Weighted clusters for the spin-1/2 Heisenberg model on the square-octagon lattice, J = (1, 0.5)

Spins 1/2 sit on the infinite square-octagon lattice (4.8²). Its 2D cell has four sites (A1 to A4), and A4(0,−1) is A4 shifted by (0,−1) cells. Each cell's six bonds form two symmetry classes:
class 1, J₁ = 1: A1–A2, A1–A3, A2–A4, A3–A4 (making squares)
class 2, J₂ = 0.5: A1–A4(0,−1), A2–A3(1,0) (making dimers)
H = Σ J Sᵢ·Sⱼ counts each bond once, with ħ = 1. Bound the ground-state energy per site, e.

Bounds are rounded outwards (lower ones down, upper ones up). Unless stated otherwise, gaps and percentages come from the printed numbers.

Let c₁, c₂ be the means of ⟨S·S⟩ over each class. Then e = c₁ + 0.25 c₂. Adding angular momenta shows 2c₁ ≥ −1 on a two-arm star (A1, A2, A3) and 2c₁ + c₂ ≥ −5/4 on a three-arm star (A1, A2, A3, A4(0,−1)). Multiplying by 0.25 and 0.25 and summing gives e ≥ −0.5625.

Any state bounds e from above. These repeat a unit along the given cell vectors, perhaps with commuting or disjoint gates on top, so that interval arithmetic can evaluate them on the infinite lattice.
optimized unit | repeated by | e ≤
eight unentangled spins | (1,1) (1,−1) | −0.3125 + 10⁻⁶
eight spins with 12 commuting gates exp(−iθSᶻSᶻ), one a bond, in local axes | (1,1) (1,−1) | −0.4483
one 16-site cluster | (2,0) (0,2) | −0.5051
one 16-site cluster joined by three 4-site gates | (2,0) (0,2) | −0.5073

For Anderson's cluster bound, spread one cell's total couplings, 4 for c₁ and 1 for c₂, over the matching terms in a cluster, to make an operator W. Averaged over its symmetry copies, ⟨W⟩ = 4e in the ground state, so e ≥ λ/4 for its lowest eigenvalue λ. The weights can be tuned, and other terms added with weights that cancel over equivalent places, since neither changes that average. These are six of 45 clusters tried with tuned weights, each the best trade-off of bound and simplicity in its size range, except III, picked as a weaker contrast:
I, A1 with its three neighbours and one further site: A1, A4(0,−1), A2, A3, A4
II, a class-2 bond with its four neighbours and two further sites: A1, A4(0,−1), A2(0,−1), A2, A3(0,−1), A3, A1(0,−1), A2(−1,−1)
III, an octagon: A1, A2, A3(1,0), A1(1,0), A4(1,−1), A3(1,−1), A2(0,−1), A4(0,−1)
IV, A1 with its three neighbours and seven further sites: A1, A4(0,−1), A2, A3, A4, A2(0,−1), A3(0,−1), A1(0,−1), A4(0,−2), A2(−1,0), A3(1,0)
V, a class-1 square with its four neighbours and five further sites: A1, A2, A4, A3, A2(−1,0), A3(1,0), A1(0,1), A4(0,−1), A1(−1,0), A4(−1,0), A3(−1,0), A1(1,0), A4(1,0)
VI, a class-1 square with its four neighbours and eight further sites: A1, A2, A4, A3, A1(0,1), A2(−1,0), A3(1,0), A4(0,−1), A1(1,0), A1(−1,0), A2(0,1), A2(0,−1), A3(0,1), A3(0,−1), A4(1,0), A4(−1,0)

The table has certified lower bounds on e, with the number of free weights in brackets. The gap is from a row's best bound to the best trial state's energy, relative to that energy's magnitude, 0.5073.
cluster | sites | bonds by class | equal weights | tuned weights | added pair terms | added four-site terms | gap | seconds
I | 5 | 4+1 | −0.5505 | −0.5351 (1) | −0.5351 (2) | none free | 5.5% | <0.1
II | 8 | 6+2 | −0.5307 | −0.5225 (6) | −0.5190 (17) | −0.5182 (91) | 2.1% | 0.5
III | 8 | 4+4 | −0.7563 | none free | none free | none free | 49% | <0.1
IV | 11 | 8+4 | −0.5234 | −0.5180 (5) | −0.5138 (17) | −0.5135 (104) | 1.2% | 16
V | 13 | 10+4 | −0.5276 | −0.5154 (6) | −0.5132 (27) | not run | 1.2% | 2
VI | 16 | 12+4 | −0.5211 | −0.5148 (1) | −0.5133 (4) | not run | 1.2% | 21
On V, tuned weights close 60% of the gap from −0.5276 and added pair terms 11%. The 5 sites of I beat the 8 of III by 0.2212.

Number the sites of V from 1 to 13. Each row's terms share its weight evenly.
for | terms | equal weight | mean in a ground state of that W | tuned weight
c₁ | 1–2, 2–3 | 0.8 | −0.433 | 1.6
c₁ | 1–4, 3–4 | 0.8 | −0.439 | 1.7
c₁ | 5–9, 5–10 | 0.8 | −0.487 | 0.3
c₁ | 6–12, 6–13 | 0.8 | −0.488 | 0.3
c₁ | 9–11, 10–11 | 0.8 | −0.499 | 0.1
c₂ | 1–8, 3–7 | 0.5 | −0.319 | 0.4
c₂ | 2–6 | 0.25 | −0.165 | 0.3
c₂ | 4–5 | 0.25 | −0.129 | 0.3
Equal weights let c₁ be −0.499 on 9–11 but −0.433 on the equivalent 1–2. Tuning gives these two terms the weights 0.050 and 0.80, and both means become −0.480 in a mixture of the tuned W's lowest states. For total Sᶻ = 1/2, 3/2, 5/2, 7/2, 9/2, W's lowest levels are −2.0618, −2.0618, −2.0005, −1.7633, −1.5151, and no other sector goes below the least of them. With these rounded weights, interval Cholesky factorization proves W ≥ −2.0618, so e ≥ −0.5155. The table's −0.5154 comes from a separate certificate, with the weights tuned to seven decimals.

That optimum still tells apart operators that the lattice makes equivalent. Added terms equalize the sets (a), (b) and (c) in turn, each the best of up to four tried, using seven of the 21 further free weights.
set | added terms | mean just before its turn | weight
(a) | S·S on 5–6 | 0.061 | −0.018
(a) | S·S on 7–8 | 0.248 | 0.018
(b) | S·S on 7–9, 8–10 | 0.105 | −0.035
(b) | S·S on 7–12, 8–13 | 0.168 | 0.035
(c) | S·S on 1–5, 3–5 | 0.091 | 0.079
(c) | S·S on 1–6, 3–6 | 0.091 | −0.025
(c) | S·S on 2–7, 2–8 | 0.093 | 0.143
(c) | S·S on 2–12, 2–13 | 0.087 | −0.055
(c) | S·S on 4–7, 4–8 | 0.093 | −0.037
(c) | S·S on 4–9, 4–10 | 0.086 | −0.105
The eight earlier weights are now 1.393, 1.95, 0.359, 0.167, 0.131, 0.497, 0.179, 0.324. With this rounding, W ≥ −2.0545, so e ≥ −0.5137, a gain of 0.0018. With unrounded weights, the three steps bring 67%, 26% and 7% of the gain. The table's −0.5132 comes from a separate certificate, with all 27 free weights tuned to seven decimals.

The best lower bound is the table's entry for V with added pair terms, whose certificate isn't printed. So −0.5132 ≤ e ≤ −0.5073, which is 0.1948 to 0.2007 below the unentangled state's −0.3125. Quantum Monte Carlo on 1024 sites at temperature 1/40 gives an uncertified −0.5105 ± 0.0001, 46% of the way from the lower bound to the upper.
uncertified mean | optimum of cluster V | best trial state | difference × coefficient in e
c₁ | −0.4821 | −0.4919 | −0.0098
c₂ | −0.1241 | −0.0617 | 0.0156
The last column adds up to 0.0058, which differs from cluster V's gap of 0.0059 owing to rounding.

Retuning cluster V, without added terms, at other values of J₂ gives these bounds, beside its uncertified means:
J₂ | e ≥ | c₁ | c₂
−0.1 | −0.5005 | −0.50 | 0.02
0.1 | −0.5005 | −0.50 | −0.02
0.3 | −0.5049 | −0.49 | −0.07
0.7 | −0.5336 | −0.45 | −0.23
0.9 | −0.5606 | −0.42 | −0.31
1.3 | −0.6388 | −0.34 | −0.46
Used as a trial state at another J₂, the original ground state has energy e + (0.5 c₂)(J₂ − 0.5), which can't be below that row's bound. Since e ≤ −0.5073, J₂ = 0.7 gives c₂ ≥ (−0.5336 + 0.5073)/0.1 ≥ −0.263 and J₂ = 0.1 gives c₂ ≤ (−0.5005 + 0.5073)/(−0.2) ≤ −0.034.